Do 6dσ and 6hσ cross in ArH¹⁸⁺?

An electron in ℝ³ has H = −½Δ − 18/r_A − 1/r_B in atomic units, with A and B fixed R apart. In ξ = (r_A+r_B)/R and η = (r_B−r_A)/R, the level 6dσ has axial angular momentum m = 0, 3 nodes in ξ and 2 nodes in η, and 6hσ has m = 0, no node in ξ and 5 nodes in η (the names are those of the united atom). Are their energies E(R) ever equal?

Bounds are rounded outwards (lower ones down, upper ones up). The column "apart by at least" and the percentage come from the printed bounds.

6dσ starts from charge 19's 6d as −361/72 − 0.5730R². 4sσ, 5pσ and 6dσ never cross, so at large R they end at −81/8 (n = 4 on A), −162/25 (n = 5 on A) and −9/2 (n = 6 on A), 6dσ with parabolic numbers n₁ = 3, n₂ = 2. There it is about −9/2 − 1/R + 1/(2R²).
6hσ starts from charge 19's 6h as −361/72 − 0.04675R². The levels 1sσ, 2pσ, … differ only in η nodes and never cross. At large R the first 5 go to A's n = 1 to 5, so 6hσ ends at −9/2 on A, with n = 6 and parabolic numbers n₁ = 0, n₂ = 5. There it is about −9/2 − 1/R − 5/(2R²).
These series put 6dσ lower at small R and 6hσ lower at large R.

With E = −2p²/R², 2r_Ar_B(H−E) is the sum of X = −∂(ξ²−1)∂ + p²(ξ²−1) − 19Rξ on ξ > 1 and Y = −∂(1−η²)∂ + p²(1−η²) − 17Rη on |η| < 1. 6dσ pairs X's fourth eigenvalue α with Y's third β, and 6hσ the lowest with the sixth. As α + β grows with p and vanishes at the level, a level is above a trial energy exactly when its α + β > 0 there. On Laguerre and Legendre series, X and Y are diagonal plus a sum of squares. Dropping the squares beyond a cut gives exact floors under α and β, and zeroing the coefficients beyond it gives ceilings.
At R = 0.6 and p = 0.954, 6dσ has α ≤ −8.49 and β ≤ 8.44, so α + β ≤ −0.05; 6hσ has α ≥ −30.74 and β ≥ 30.89, so α + β ≥ 0.15. So 6dσ < −2(0.954/0.6)² < 6hσ.
At R = 1 and p = 1.58, 6dσ has α ≥ −9.7 and β ≥ 9.8, so α + β ≥ 0.1; 6hσ has α ≤ −32.9 and β ≤ 32.5, so α + β ≤ −0.4. So 6hσ < −2(1.58/1)² < 6dσ.
Hence they cross between 0.6 and 1. At 1, cuts at N Laguerre and L Legendre terms give:
N | L | 6hσ | 6dσ | apart by at least | time
5 | 7 | [−5.45, −4.92] | [−5.48, −4.89] | overlap | 7 ms
6 | 9 | [−5.076, −5.065] | [−4.968, −4.967] | 0.097 | 6 ms

Bisecting [0.6, 1], with cuts that enclose each level to 1/30 of their difference before rounding:
R | 6dσ | 6hσ | lower | N, L (each the larger of the two levels')
0.8 | [−5.017, −5.016] | [−5.046, −5.045] | 6hσ | 7, 10
0.7 | [−5.0447, −5.0446] | [−5.0381, −5.0379] | 6dσ | 8, 10
0.75 | [−5.031, −5.030] | [−5.042, −5.041] | 6hσ | 7, 10
0.72 | [−5.03874, −5.03873] | [−5.03945, −5.03944] | 6hσ | 8, 11
0.71 | [−5.0418, −5.0416] | [−5.0388, −5.0387] | 6dσ | 8, 10
0.715 | [−5.0403, −5.0402] | [−5.0392, −5.0390] | 6dσ | 8, 10
0.718 | [−5.039322, −5.039321] | [−5.039299, −5.039298] | 6dσ | 8, 11
A crossing lies in [0.718, 0.72], a range of 0.28%. The product RE falls as R grows, by the virial theorem, so the energy there is between 0.72×(−5.0388)/0.718 ≥ −5.053 and 0.718×(−5.0393)/0.72 ≤ −5.025, using long cuts for 6dσ's floor at 0.72 and its ceiling at 0.718.

There, uncertified, 6dσ has kinetic energy 4.83, ⟨ξ⟩ = 2.95 and ⟨η⟩ = −0.11 in its eigenfunctions of X and Y, and 6hσ has 5.09, 4.80 and −0.11, so the slopes differ by 0.26/0.718 ≈ 0.36. Both have m = 0, yet the non-crossing rule fails, because α is a further conserved quantity: about −8.98 for 6dσ and −31.3 for 6hσ.

Since RE falls, on a stretch [x, y] the difference 6dσ − 6hσ is at least (y × 6dσ's floor at y − x × 6hσ's ceiling at x)/y:
on [1.88, 2], (1.88×5.28 − 2×4.83)/2 ≥ 0.133;
on [1.78, 1.88], (1.78×5.24 − 1.88×4.85)/1.88 ≥ 0.111;
on [1.687, 1.78], (1.687×5.2 − 1.78×4.86)/1.78 ≥ 0.0683;
on [1.607, 1.687], (1.607×5.18 − 1.687×4.87)/1.687 ≥ 0.0643;
on [1.537, 1.607], (1.537×5.16 − 1.607×4.88)/1.607 ≥ 0.0552;
on [1.475, 1.537], (1.475×5.14 − 1.537×4.89)/1.537 ≥ 0.0426;
on [1.42, 1.475], (1.42×5.13 − 1.475×4.89)/1.475 ≥ 0.0487;
on [1, 1.012], (1×5.06 − 1.012×4.97)/1.012 ≥ 0.0300.
With 14 more such stretches, not shown, that excludes a crossing from 1 to 2.